Casimir bounds for Fe₄Mn as a strip of 3 edge-sharing triangles

Site 1 is Mn³⁺ (s = 2); sites 2, 3, 4, 5 are Fe³⁺ (s = 5/2). H = Σ J Sᵢ·Sⱼ over 7 bonds (model values, cm⁻¹):
J = 30 on 1–2, 1–3, 2–3, 3–4, 4–5
J = 20 on 2–4, 3–5
Bound E₀, the lowest of its 6480 energies, by splitting H into solvable pieces.

Bounds are rounded outwards (lower ones down, upper ones up). Gaps, the slack and its shares come from the printed numbers.

If H is a sum of pieces, E₀ is at least the sum of their lowest eigenvalues. S(A) sums the spins on the sites A, so S(A)² = Σ s(s+1) + 2Σ Sᵢ·Sⱼ. Two such spins of sizes a and b, coupled to c (written a ⊗ b → c), have S(A)·S(B) = [c(c+1) − a(a+1) − b(b+1)]/2.

Minimizing each bond, E₀ ≥ −2×30×2×(5/2 + 1) − 3×30×(5/2)×(5/2 + 1) − 2×20×(5/2)×(5/2 + 1) = −1557.5. That would need S₃·S(1,2,4,5) = −7 − 3×8.75 = −33.25, below its minimum −26.25.

A star is a site with some of its neighbours. A linear program shares the couplings among stars:
  5 S₃·S(1,2,4,5) ≥ −5×(5/2)×(19/2 + 1) = −131.25
  5 S₂·S(1,3,4) ≥ −5×(5/2)×(7 + 1) = −100
  10 S₃·S(1,2,4) ≥ −10×(5/2)×(7 + 1) = −200
  15 S₄·S(2,3,5) ≥ −15×(5/2)×(15/2 + 1) = −318.75
  15 S₁·S(2,3) ≥ −15×2×(5 + 1) = −180
  10 S₂·S(1,3) ≥ −10×(5/2)×(9/2 + 1) = −137.5
  15 S₅·S(3,4) ≥ −15×(5/2)×(5 + 1) = −225
Pairs in several pieces get their full J: 15 + 10 + 5 = 30 on 1–2, 1–3, 3–4; 2×10 + 2×5 = 30 on 2–3; 15 + 5 = 20 on 2–4, 3–5; 2×15 = 30 on 4–5. So E₀ ≥ −131.25 − 100 − 200 − 318.75 − 180 − 137.5 − 225 = −1292.5. No weights do better: ⟨Sᵢ·Sⱼ⟩ = −6 on 1–2, 1–3; −7.75 on 2–3; −6.25 on 2–4, 3–4, 3–5; −8.75 on 4–5 obeys all such inequalities at this energy. But it makes S(3,4,5)² = 26.25 + 2×(−2×6.25 − 8.75) = −16.25, below its minimum 0.75.

Adding triangles:
  10 S₁·S(2,3) ≥ −10×2×(5 + 1) = −120
  10 S(1,2,3)² ≥ 0
  5 S(2,3,4)² ≥ 5×(1/2)×(3/2) = 3.75
  10 S(3,4,5)² ≥ 10×(1/2)×(3/2) = 7.5
  10 S₄·S(2,5) ≥ −10×(5/2)×(5 + 1) = −150
Pairs in several pieces get their full J: 20 + 10 = 30 on 1–2, 1–3, 2–3, 3–4, 4–5; 2×10 = 20 on 2–4. Subtract the squares' s(s+1) terms, 10×6 + 65×8.75 = 628.75. So E₀ ≥ −120 + 3.75 + 7.5 − 150 − 628.75 = −887.5. Bicliques such as S(1,4)·S(2,3) gain nothing.

S(A)², S(B)² and S(A)·S(B) commute, so mixed pieces are solvable too, bonded or not:
  10 S₃·S(1,2,4,5) + (30/11) S(1,2,4,5)² is least at 5/2 ⊗ 9/2 → 2: 10×(−55/4) + (30/11)×(99/4) = −70
  −(60/11) S(1,2)·S(4,5) + (25/11) S(1,2)² + (25/11) S(4,5)² is least at 9/2 ⊗ 5 → 19/2: −(60/11)×(45/2) + (25/11)×(99/4) + (25/11)×30 = 75/44
  20 S₄·S(2,3,5) + 5 S(2,3,5)² is least at 5/2 ⊗ 9/2 → 2: 20×(−55/4) + 5×(99/4) = −605/4
  20 S₁·S(2,3) + 5 S(2,3)² is least at 2 ⊗ 4 → 2: 20×(−10) + 5×20 = −100
  −10 S₂·S₅ ≥ −10×(5/2)×(5/2) = −125/2
Pairs in several pieces get their full J: 20 + 60/11 + 50/11 = 30 on 1–2, 4–5; 20 + 10 = 30 on 1–3, 3–4; 60/11 − 60/11 = 0 on 1–4, 1–5; 3×10 = 30 on 2–3; 20 + 60/11 − 60/11 = 20 on 2–4; 10 + 60/11 − 60/11 − 10 = 0 on 2–5; 2×10 = 20 on 3–5. Subtract the squares' s(s+1) terms, 40×(35/4) + 5×6 = 380. So E₀ ≥ −70 + 75/44 − 605/4 − 100 − 125/2 − 380 = −16765/22.

Any state's mean energy bounds E₀ from above. A collinear state with 2, 3, 5 down frustrates 2–3, 3–5 and gives −2×187.5 − 2×150 − 125 + 125 + 187.5 = −487.5. In a coupled state Sᵢ acts as gᵢS(A) (projection theorem), with g = 1 at first. Joining A to B adds the energy K times the product S(A)·S(B), where K = Σ J gᵢgⱼ over the bonds between them:
  Align S(1,4) to 9/2: g = 4/9 for s = 2 and 5/9 for s = 5/2.
  Align S(2,5) to 5: g = 1/2.
  S(1,4) with S₃, 9/2 ⊗ 5/2 → 4: product (20 − 24.75 − 8.75)/2 = −6.75, K = 30×(4/9) + 30×(5/9) = 30, energy −202.5; g scales by (24.75 − 6.75)/20 = 9/10 and 1/10.
  S(1,3,4) with S(2,5), 4 ⊗ 5 → 1: product (2 − 20 − 30)/2 = −24, K = 30×(2/5)×(1/2) + 30×(1/10)×(1/2) + 20×(1/10)×(1/2) + 20×(1/2)×(1/2) + 30×(1/2)×(1/2) = 21, energy −504.
So E₀ ≤ −202.5 − 504 = −706.5, with S = 1.

method | certified E₀ | relative gap to −728.74
7 bonds | ≥ −1557.50 | 114%
+ 21 stars | ≥ −1292.50 | 77%
+ 3 triangles | ≥ −887.50 | 22%
+ 2 bicliques | ≥ −887.50 | 22%
5 pieces as above | ≥ −762.05 | 4.6%
best mixed pieces found (<0.1 s) | ≥ −761.40 | 4.5%
SDP, ⟨O†O⟩ ≥ 0 for O linear in the spins (10 moments, <0.1 s) | ≥ −827.57 | 14%
SDP, O quadratic (65 moments, <0.1 s) | ≥ −733.61 | 0.67%
collinear | ≤ −487.50 | 33%
coupled | ≤ −706.50 | 3.1%
diagonalization (blocks ≤ 105, <0.1 s) | −728.75 to −728.74 | 0

Uncertified ⟨Sᵢ·Sⱼ⟩ in the ground state (coupled state in brackets): −4.18 (−4.80) on 1–2, −3.82 (−3.00) on 1–3, −2.07 (−1.20) on 2–3, −5.96 (−6.00) on 2–4, −2.02 (−3.75) on 3–4, −2.56 (−1.20) on 3–5, −6.52 (−6.00) on 4–5. The last split's slack, −728.74 + 762.05 = 33.31, divides among its pieces by how far their means in that state (from unrounded correlations) exceed their minima:
piece | mean | minimum | share
−(60/11) S(1,2)·S(4,5) + (25/11) S(1,2)² + (25/11) S(4,5)² | 15.5 | 75/44 | 41%
20 S₁·S(2,3) + 5 S(2,3)² | −93.2 | −100 | 20%
20 S₄·S(2,3,5) + 5 S(2,3,5)² | −146.0 | −151.25 | 16%
10 S₃·S(1,2,4,5) + (30/11) S(1,2,4,5)² | −66.0 | −70 | 12%
−10 S₂·S₅ | −59.0 | −62.5 | 11%

Diagonalization finds S = 1 for the ground state. It puts other total spins, led by 0, above −717.77, so at least 10.97 cm⁻¹ higher.